Testing ten moments of four fermion modes

The c are fermion operators, and n = c†c. Does any state have these means?
  (a) ⟨n₁n₄⟩ = 0.2, ⟨n₂n₃⟩ = 0.16, ⟨n₂n₄⟩ = 0.16, ⟨n₃n₄⟩ = 0.64, ⟨n₂c†₃c₄⟩ = 0.16, ⟨n₃c†₂c₄⟩ = 0.32, ⟨n₄c†₁c₂⟩ = 0, ⟨n₄c†₁c₃⟩ = 0, ⟨n₄c†₂c₃⟩ = −0.32, ⟨c†₁c†₄c₃c₂⟩ = −0.1
  (b) ⟨n₁n₄⟩ = 0.5, ⟨n₂n₃⟩ = 0.05, ⟨n₂n₄⟩ = 0.4, ⟨n₃n₄⟩ = 0.05, ⟨n₂c†₃c₄⟩ = 0.1, ⟨n₃c†₂c₄⟩ = −0.05, ⟨n₄c†₁c₂⟩ = −0.3, ⟨n₄c†₁c₃⟩ = 0.1, ⟨n₄c†₂c₃⟩ = −0.1, ⟨c†₁c†₄c₃c₂⟩ = 0.1
  (c) ⟨n₁n₄⟩ = 0.04, ⟨n₂n₃⟩ = 0.16, ⟨n₂n₄⟩ = 0.1, ⟨n₃n₄⟩ = 0.64, ⟨n₂c†₃c₄⟩ = 0, ⟨n₃c†₂c₄⟩ = 0.32, ⟨n₄c†₁c₂⟩ = 0, ⟨n₄c†₁c₃⟩ = 0.16, ⟨n₄c†₂c₃⟩ = −0.1, ⟨c†₁c†₄c₃c₂⟩ = −0.08
  (d) ⟨n₁n₄⟩ = 0.36, ⟨n₂n₃⟩ = 0.64, ⟨n₂n₄⟩ = 0.26, ⟨n₃n₄⟩ = 0.14, ⟨n₂c†₃c₄⟩ = 0.32, ⟨n₃c†₂c₄⟩ = −0.16, ⟨n₄c†₁c₂⟩ = −0.16, ⟨n₄c†₁c₃⟩ = −0.08, ⟨n₄c†₂c₃⟩ = −0.12, ⟨c†₁c†₄c₃c₂⟩ = −0.32

(a) For A = x₁·c₄c₁ + x₂·c₃c₂ + x₃·c₄c₂ + x₄·c₄c₃ with real x, every state has ⟨A†A⟩ = xᵀMx ≥ 0 (the D condition). Here Mᵢⱼ is the real part of ⟨Oᵢ†Oⱼ⟩, for the operators O in A. The given means are real, so the adjoint of each operator has the same mean:
  M₁₁ = ⟨n₁n₄⟩; M₁₂ = ⟨c†₁c†₄c₃c₂⟩; M₁₃ = ⟨n₄c†₁c₂⟩; M₁₄ = ⟨n₄c†₁c₃⟩
  M₂₂ = ⟨n₂n₃⟩; M₂₃ = ⟨n₂c†₃c₄⟩; M₂₄ = −⟨n₃c†₂c₄⟩
  M₃₃ = ⟨n₂n₄⟩; M₃₄ = ⟨n₄c†₂c₃⟩
  M₄₄ = ⟨n₃n₄⟩
With the given numbers, M = [[0.2, −0.1, 0, 0], [−0.1, 0.16, 0.16, −0.32], [0, 0.16, 0.16, −0.32], [0, −0.32, −0.32, 0.64]]. No principal 2 × 2 minor is negative. Completing squares,
  50xᵀMx = (5/2)(2x₁ − x₂)² + 8(x₂ + x₃ − 2x₄)² − (5/2)x₂².

The squared forms are independent, so a negative coefficient makes xᵀMx negative for some x, and no state has these means. For example, A = c₄c₁ + 2c₃c₂ + c₄c₃ demands ⟨n₁n₄⟩ + 4⟨n₂n₃⟩ + ⟨n₃n₄⟩ − 4⟨n₃c†₂c₄⟩ + 2⟨n₄c†₁c₃⟩ + 4⟨c†₁c†₄c₃c₂⟩ ≥ 0, but 0.2 + 4·0.16 + 0.64 − 4·0.32 + 4·(−0.1) = −0.2.

(b) With the given numbers, M = [[0.5, 0.1, −0.3, 0.1], [0.1, 0.05, 0.1, 0.05], [−0.3, 0.1, 0.4, −0.1], [0.1, 0.05, −0.1, 0.05]]. Completing squares,
  20xᵀMx = (2x₁ + x₂ + 2x₃ + x₄)² + (2/3)(3x₁ − 5x₃)² − (2/57)(19x₃ + 6x₄)² + (24/19)x₄².

No state has these means: A = c₄c₁ − 2c₃c₂ + c₄c₂ + c₄c₃ demands ⟨n₁n₄⟩ + 4⟨n₂n₃⟩ + ⟨n₂n₄⟩ + ⟨n₃n₄⟩ − 4⟨n₂c†₃c₄⟩ + 4⟨n₃c†₂c₄⟩ + 2⟨n₄c†₁c₂⟩ + 2⟨n₄c†₁c₃⟩ + 2⟨n₄c†₂c₃⟩ − 4⟨c†₁c†₄c₃c₂⟩ ≥ 0, but 0.5 + 4·0.05 + 0.4 + 0.05 − 4·0.1 + 4·(−0.05) + 2·(−0.3) + 2·0.1 + 2·(−0.1) − 4·0.1 = −0.45.

(c) With the given numbers, M = [[0.04, −0.08, 0, 0.16], [−0.08, 0.16, 0, −0.32], [0, 0, 0.1, −0.1], [0.16, −0.32, −0.1, 0.64]]. Completing squares,
  50xᵀMx = 5(x₃ − x₄)² + 2(x₁ − 2x₂ + 4x₄)² − 5x₄².

No state has these means: A = c₄c₁ − c₃c₂ − c₄c₂ − c₄c₃ demands ⟨n₁n₄⟩ + ⟨n₂n₃⟩ + ⟨n₂n₄⟩ + ⟨n₃n₄⟩ + 2⟨n₂c†₃c₄⟩ − 2⟨n₃c†₂c₄⟩ − 2⟨n₄c†₁c₂⟩ − 2⟨n₄c†₁c₃⟩ + 2⟨n₄c†₂c₃⟩ − 2⟨c†₁c†₄c₃c₂⟩ ≥ 0, but 0.04 + 0.16 + 0.1 + 0.64 − 2·0.32 − 2·0.16 + 2·(−0.1) − 2·(−0.08) = −0.06.

(d) With the given numbers, M = [[0.36, −0.32, −0.16, −0.08], [−0.32, 0.64, 0.32, 0.16], [−0.16, 0.32, 0.26, −0.12], [−0.08, 0.16, −0.12, 0.14]]. Completing squares,
  50xᵀMx = 2(−2x₁ + 4x₂ + 2x₃ + x₄)² + 10x₁² + 5(x₃ − 2x₄)² − 15x₄².

No state has these means: A = c₃c₂ − c₄c₂ − c₄c₃ demands ⟨n₂n₃⟩ + ⟨n₂n₄⟩ + ⟨n₃n₄⟩ − 2⟨n₂c†₃c₄⟩ + 2⟨n₃c†₂c₄⟩ + 2⟨n₄c†₂c₃⟩ ≥ 0, but 0.64 + 0.26 + 0.14 − 2·0.32 + 2·(−0.16) + 2·(−0.12) = −0.16.